The saturation field of the spin-1 Heisenberg J₂–J₃ chain

Each site n ∈ ℤ has a spin Sₙ of length 1 (ħ = 1), and

H = H₀ − h Sᶻ_total, with H₀ = Σₙ [Sₙ·Sₙ₊₂ + 0.25 Sₙ·Sₙ₊₃].

Bracket h_sat, the least h at which the polarized state is a ground state.

Upper bounds are rounded up.

The polarized state has ⟨H₀⟩ = 1 + 0.25 × 1 = 1.25 per site. A magnon (one spin lowered by a step) of momentum k costs h + T(k), with T(k) = −2.5 + 2 cos 2k + 0.5 cos 3k.

With u = cos k, h + T = h + 2u³ + 4u² − 1.5u − 4.5. This is h at k = 0 and h − 1 at k = π. Over all k, the largest root in h occurs at cos k = 1/6. Below it a magnon lowers the energy, so h_sat ≥ h₁ = 125/27 ≈ 4.62963, where h + T = 2(u + 7/3)(u − 1/6)².

For each spin let ν = s − Sᶻ and β = S⁺/√(2s). Then, summing the quadratic form over sites, H = const + β†(h + T)β + V, with

V = Σₙ [νₙνₙ₊₂ + 0.25 νₙνₙ₊₃ + (h − 2.5) νₙ(νₙ − 1)/2].

Every part is nonnegative at h₁, so h_sat = h₁ exactly.

For comparison, H is the sum of the translates of

K = (1/2) (S₁·S₃ + S₂·S₄) + (1/4) S₁·S₄ − h[(1/4) (Sᶻ₁ + Sᶻ₂ + Sᶻ₃ + Sᶻ₄)],

whose polarized state lies below all its states with 1, 2, 3 and 4 magnons beyond h ≈ 5.2361, 4.658, 3.992 and 3.337 respectively (no larger number needs more than the highest of these), so h_sat ≤ 5.237. Adding to K the best terms that cancel between translates gives 4.62963.

With coupling g on Sₙ·Sₙ₊₃, the cluster S₁…S₅ confirms each h₁ as h_sat to 0.00001:

g | h₁ | reached at
−0.25 | 98/27 ≈ 3.6296 | cos k = −1/6
0.125 | 4.2844 | k ≈ 0.471π
0.375 | 5.0196 | k ≈ 0.428π
0.5 | (100 + 13√13)/27 ≈ 5.4397 | k ≈ 0.414π
0.75 | 6.3340 | k ≈ 0.395π
1 | (133 + 20√10)/27 ≈ 7.2684 | k ≈ 0.383π